N-representability conditions beyond T1 and T2: 6 electrons in 5 orbitals of the azide ion with its N1–N2 and N2–N3 bonds stretched to 1.65 Å

The azide ion (N₃⁻, SMILES [N-]=[N+]=[N-], with its heavy atoms numbered from the left), with its N1–N2 and N2–N3 bonds stretched from 1.16 to 1.65 Å. It lies along z. We keep 6 electrons in 5 localized RHF/6-31G orbitals, and freeze the other 16. Filled in the mean field: 1 = πx(N1–N2), 2 = πx(N2–N3), 3 = πy(N2–N3). Empty: 4 = πx*(N1–N2–N3), 5 = πy*(N1–N2–N3).

H = Σ h_pq E_pq + ½ Σ (pq|rs)(E_pq E_rs − δ_qr E_ps), where E_pq = a_p†a_q + b_p†b_q, and a and b annihilate up and down electrons. Our bounds are for this finite model, defined by these rounded integrals, with h_pq = h_qp, (pq|rs) = (qp|rs) = (rs|pq) and all others zero. All energies are in millihartree.
h11 = −1603, h22 = −2017, h33 = −2029, h44 = −1780, h55 = −1855, h12 = −83, h14 = 207, h24 = −91, h35 = −70
(11|11) = 494, (11|22) = 246, (11|33) = 239, (11|44) = 394, (11|55) = 370, (22|22) = 494, (22|33) = 454, (22|44) = 394, (22|55) = 370, (33|33) = 494, (33|44) = 370, (33|55) = 394, (44|44) = 466, (44|55) = 433, (55|55) = 466
(12|12) = 29, (13|13) = 3, (14|14) = 133, (15|15) = 11, (23|23) = 20, (24|24) = 133, (25|25) = 11, (34|34) = 11, (35|35) = 133, (45|45) = 17
(11|12) = 1, (11|14) = 87, (11|24) = −90, (11|35) = −81, (22|12) = 1, (22|14) = −90, (22|24) = 87, (22|35) = 74, (33|12) = 3, (33|14) = −81, (33|24) = 74, (33|35) = 87, (44|12) = 33, (44|14) = −51, (44|24) = −51, (44|35) = −44, (55|12) = 29, (55|14) = −44, (55|24) = −44, (55|35) = −51
(12|14) = −44, (12|24) = −44, (12|35) = −36, (13|15) = −4, (13|23) = −1, (13|25) = −4, (13|34) = −4, (13|45) = 2, (14|24) = 1, (14|35) = −2, (15|23) = −5, (15|25) = 2, (15|34) = 2, (15|45) = −3, (23|25) = 7, (23|34) = 7, (23|45) = 12, (24|35) = 112, (25|34) = 11, (25|45) = −3, (34|45) = −3

We want a narrow window on the energy E of the lowest singlet. What should we reach for if even the three-index conditions T1 and T2 aren't enough? The variational 2-RDM (two-electron reduced density matrix) lower bound, or bootstrap, is a semidefinite program. Its unknowns are the one- and two-body moments (expectation values), and it minimizes ⟨H⟩ under conditions that the true state meets. The moments that it finds, the minimizer, need not be those of any state. They can be taken real, and averaged over spin rotations and the changes of orbitals' signs that leave H unchanged. We start with the sum rules ⟨N⟩ = 6, ⟨E_pq N⟩ = 6⟨E_pq⟩ and ⟨S²⟩ = 0, and with ⟨O†O⟩ ≥ 0 for every O that removes two electrons (the P condition), adds two (Q) or moves one (G). Once we have added the three-index conditions, we set a target for the gap. At each step we try several further conditions, and keep the cheapest that meets the target, or else the cheapest that gains at least half as much as the best.

For orbital 1, say, α1 = a1†a1, β1 = b1†b1, α1′ = 1 − α1, n1 = E11, m1 = 2 − n1, S1 is its spin, and d1 projects on double occupation. A configuration lists the number of electrons in each orbital. The upper bound comes from a trial state, here the lowest singlet eigenvector, at −6315.328. Its main configurations, with their weights rounded down, are 22200 70.6%, 02220 6.5%, 21111 5.3%, 22002 5.1%, 22101 3.2%, 12210 1.9%. Numbers are computed in floating point unless they are called proved. Proved bounds are rounded outwards. Unproved energies and gains can be off by 1 in their last digit, as we round them so that they add up. Working uses the printed numbers, an expectation value given without working uses the unrounded moments, and a 0 may be a small number rounded.

P, Q and G give −6331.113, which leaves a gap of 15.785. We show a few of the moments, rounded, in units of 10⁻³. We mostly pick ones that differ a lot from the trial state's, or that a test below depends on.
moment | meaning | trial state | minimizer
d5 | πy*(N1–N2–N3) doubly occupied | 79 | 158
n5 | electrons in πy*(N1–N2–N3) | 275 | 386
m1m2 | holes in πx(N1–N2) times holes in πx(N2–N3) | 10 | 140
m1n5 | holes in πx(N1–N2) times electrons in πy*(N1–N2–N3) | 88 | 314
E42² | a pair from πx(N2–N3) to πx*(N1–N2–N3) | −134 | −296
E52E43 | electrons from πx(N2–N3) to πy*(N1–N2–N3) and from πy(N2–N3) to πx*(N1–N2–N3) | 117 | 22
E52E45 | electrons from πx(N2–N3) to πy*(N1–N2–N3) and from πy*(N1–N2–N3) to πx*(N1–N2–N3) | −71 | −21
Against the trial state, the minimizer changes the terms of H that move no electrons by +3.54. Among the others, it saves most on moving a pair from πx(N2–N3) to πx*(N1–N2–N3) (−21.62), then two electrons from πx(N2–N3) and πy(N2–N3) to πx*(N1–N2–N3) and πy*(N1–N2–N3) (−11.52).
With K = n4 + n5 electrons excited, ⟨K(K − 1)⟩/⟨K⟩ would be 1 for double excitations alone. It is 1.25 in the trial state and 1.73 in the minimizer, whose excitations come in larger bunches.

Erdahl's T1 condition is ⟨O†O + OO†⟩ ≥ 0 for any sum O of products of three annihilators. The three-body terms cancel. T2 is like T1, but for products of a creator followed by two annihilators. The negative eigenvalues of the whole T1 matrix, over spin orbitals, add up to −461 in those units, with most weight on products of the orbitals 145 (26%), 124 (10%), 244 (9%) and 245 (8%). Those of T2 add up to −3109, led by 1†24 (6%), 4†15 (5%), 4†45 (4%) and 3†14 (4%).

To find the numbered tests, we scan thousands of simple inequalities at the minimizer, and pick a few that it breaks, favouring short ones with a large estimated gain.

(1) This tests the amplitude for moving an electron from πx(N1–N2) to πx*(N1–N2–N3) with the T1 operators u = a1b4a5, v = a1b1a5 and w = a1b2a5, writing (u,v) for ⟨u†v + vu†⟩.
(u,u) = ⟨α1β4α5 + α1′β4′α5′⟩ = ⟨α1′ − α1′β4 − α1′α5 + β4α5⟩ = 120 − 93 − 80 + 77 = 24
(v,v) = ⟨α1β1α5 + α1′β1′α5′⟩ = ⟨α5 + α1′β1′ − α1′α5 − β1′α5⟩ = 193 + 95 − 80 − 77 = 131
(w,w) = ⟨α1β2α5 + α1′β2′α5′⟩ = ⟨α5 + α1′β2′ − α1′α5 − β2′α5⟩ = 193 + 30 − 80 − 49 = 94
(u,v) = ⟨−b4†b1α1′ + b4†b1α5⟩ = −40 + (−22) = −62
(u,w) = ⟨−b4†b2α1′ + b4†b2α5⟩ = −(−1) + 46 = 47
(v,w) = ⟨−b2†b1α1′ + b2†b1α5⟩ = −(−6) + 0 = 6
For O = 2u + v − w, (O,O) = 4(24) + 131 + 94 + 4(−62) − 4(47) − 2(6) = −127, which is impossible. The trial state gives 66.

T2′ extends T2 by letting each of its two squares add its own single annihilators, on any of the same orbitals, to O.
Adding all of T1, which costs 875, leaves 8.189. Adding all of T2′ as well, which costs 10455, leaves 1.889.

Step 1. Together they give −6317.217, which leaves a gap of 1.889. We set a target of 0.07. The unit is now 10⁻⁴.
moment | meaning | trial state | minimizer
m2 | holes in πx(N2–N3) | 1070 | 1332
S1·S5 | spin correlation of πx(N1–N2) and πy*(N1–N2–N3) | −57 | −131
S2·S5 | spin correlation of πx(N2–N3) and πy*(N1–N2–N3) | 87 | −5
E42² | a pair from πx(N2–N3) to πx*(N1–N2–N3) | −1338 | −1516
E42E53 | electrons from πx(N2–N3) to πx*(N1–N2–N3) and from πy(N2–N3) to πy*(N1–N2–N3) | −3665 | −3842
Against the trial state, the minimizer changes the terms of H that move no electrons by +1.94. Among the others, it saves most on moving two electrons from πx(N2–N3) and πy(N2–N3) to πx*(N1–N2–N3) and πy*(N1–N2–N3) (−3.93), then a pair from πx(N2–N3) to πx*(N1–N2–N3) (−2.37), then two electrons from πy(N2–N3) and πx*(N1–N2–N3) to πx(N2–N3) and πy*(N1–N2–N3) (−1.39).

We can ask that a few orbitals have a positive reduced density matrix, with only the electron numbers and spins that the other orbitals can complete. Its higher moments are new unknowns, shared with any other condition on those orbitals.
A condition's cost is its number of Lagrange multipliers: one for an equation or inequality, and r(r + 1)/2 for each spin block with r rows, which makes 1000 for P, Q and G. Its least eigenvalue is that of its matrix at the current minimizer, in the moments' units, with a row for each distinct product of operators. Its gain is the rise in the bound when we add it and solve again. A density matrix has a row for each allowed state. Higher moments are chosen to make the least eigenvalue as large as possible, even where kept conditions share them.
To search for good orbitals for a type and size of condition, we find its least eigenvalue on up to 20 sets, and try those where it is lowest.
condition | cost | least eigenvalue | gain
density matrix of {1,2,4} | 91 | −0.99 | 0.130
density matrix of {1,2,3,4} | 475 | −1.2 | 0.423
density matrix of {1,2,4,5} | 475 | −1.4 | 0.462
density matrix of {2,3,4,5} | 475 | −4.2 | 0.680
density matrices of all triples | 910 | −0.99 | 0.152
We keep the density matrix of {2,3,4,5}, and the gap falls to 1.209.

Step 2.
moment | meaning | trial state | minimizer
n5 | electrons in πy*(N1–N2–N3) | 2746 | 2933
S1·S5 | spin correlation of πx(N1–N2) and πy*(N1–N2–N3) | −57 | −106
S2·S5 | spin correlation of πx(N2–N3) and πy*(N1–N2–N3) | 87 | 41
E42² | a pair from πx(N2–N3) to πx*(N1–N2–N3) | −1338 | −1415
E42E53 | electrons from πx(N2–N3) to πx*(N1–N2–N3) and from πy(N2–N3) to πy*(N1–N2–N3) | −3665 | −3738

The Brillouin conditions are ⟨[H, E_pq]⟩ = 0, which holds in any eigenstate.
condition | cost | least eigenvalue | gain
Brillouin conditions | 10 | – | 0.033
density matrix of {1,2,4} | 91 | −0.37 | 0.055
density matrix of {1,2,3,4} | 475 | −0.75 | 0.964
density matrix of {1,2,4,5} | 475 | −0.77 | 0.799
density matrix of {1,3,4,5} | 475 | −0.66 | 0.215
The last addition has raised the gain of the density matrix of {1,2,3,4} from 0.423 to 0.964. We keep the density matrix of {1,2,3,4}, and the gap falls to 0.245.

Step 3. The unit is now 10⁻⁵.
moment | meaning | trial state | minimizer
n5 | electrons in πy*(N1–N2–N3) | 27457 | 28017
S1·S5 | spin correlation of πx(N1–N2) and πy*(N1–N2–N3) | −566 | −708
S2·S5 | spin correlation of πx(N2–N3) and πy*(N1–N2–N3) | 874 | 739
E12E53 | electrons from πx(N2–N3) to πx(N1–N2) and from πy(N2–N3) to πy*(N1–N2–N3) | 170 | 764
E53E24 | electrons from πy(N2–N3) to πy*(N1–N2–N3) and from πx*(N1–N2–N3) to πx(N2–N3) | 14818 | 14682

condition | cost | least eigenvalue | gain
density matrix of {1,4,5} | 91 | 2.0 | 0.000
density matrix of {1,2,3,5} | 475 | 0.67 | 0.139
density matrix of {1,2,4,5} | 475 | −0.10 | 0.039
density matrix of {1,3,4,5} | 475 | −0.64 | 0.063
The last addition has cut the gain of the density matrix of {1,2,4,5} from 0.799 to 0.039. We keep the density matrix of {1,2,3,5}, and the gap falls to 0.106.

Step 4.
moment | meaning | trial state | minimizer
m2 | holes in πx(N2–N3) | 10705 | 10940
S1·S3 | spin correlation of πx(N1–N2) and πy(N2–N3) | 324 | 279
S2·S5 | spin correlation of πx(N2–N3) and πy*(N1–N2–N3) | 874 | 784
E12E53 | electrons from πx(N2–N3) to πx(N1–N2) and from πy(N2–N3) to πy*(N1–N2–N3) | 170 | 732
E53E24 | electrons from πy(N2–N3) to πy*(N1–N2–N3) and from πx*(N1–N2–N3) to πx(N2–N3) | 14818 | 14674
Against the trial state, the minimizer changes the terms of H that move no electrons by −0.214. Among the others, it saves most on moving two electrons from πx(N2–N3) and πy(N2–N3) to πx(N1–N2) and πy*(N1–N2–N3) (−0.386), then two electrons from πy(N2–N3) and πx*(N1–N2–N3) to πx(N2–N3) and πy*(N1–N2–N3) (−0.318), then a pair from πx(N2–N3) to πx*(N1–N2–N3) (−0.177).

condition | cost | least eigenvalue | gain
density matrix of {1,4,5} | 91 | 2.0 | 0.000
density matrix of {1,2,4,5} | 475 | 0.14 | 0.057
density matrix of {1,3,4,5} | 475 | −0.72 | 0.086
The last addition has raised the gain of the density matrix of {1,2,4,5} from 0.039 to 0.057. We keep the density matrix of {1,3,4,5}, and the gap falls to 0.020.

These four additions cost 1900, and meet the target. Leaving out each addition in turn would lose 1.384, 0.901, 0.162 and 0.086. With our additions but without T2′, the gap would be 0.040.

For the conditions that we kept, the Lagrange multipliers write H as a constant plus terms with nonnegative expectation values (a sum-of-squares certificate, too long to print). Rounding them and the trial state, checking in exact arithmetic and rounding the result outwards proves −6315.349 ≤ E ≤ −6315.328.
Evaluating the certificate in the trial state shows where the remaining gap is, rounded so as to add up: 0.002 in Q, 0.017 in all of T2′ and 0.001 in the density matrix of {1,2,3,5}. The other conditions have under 0.001 each.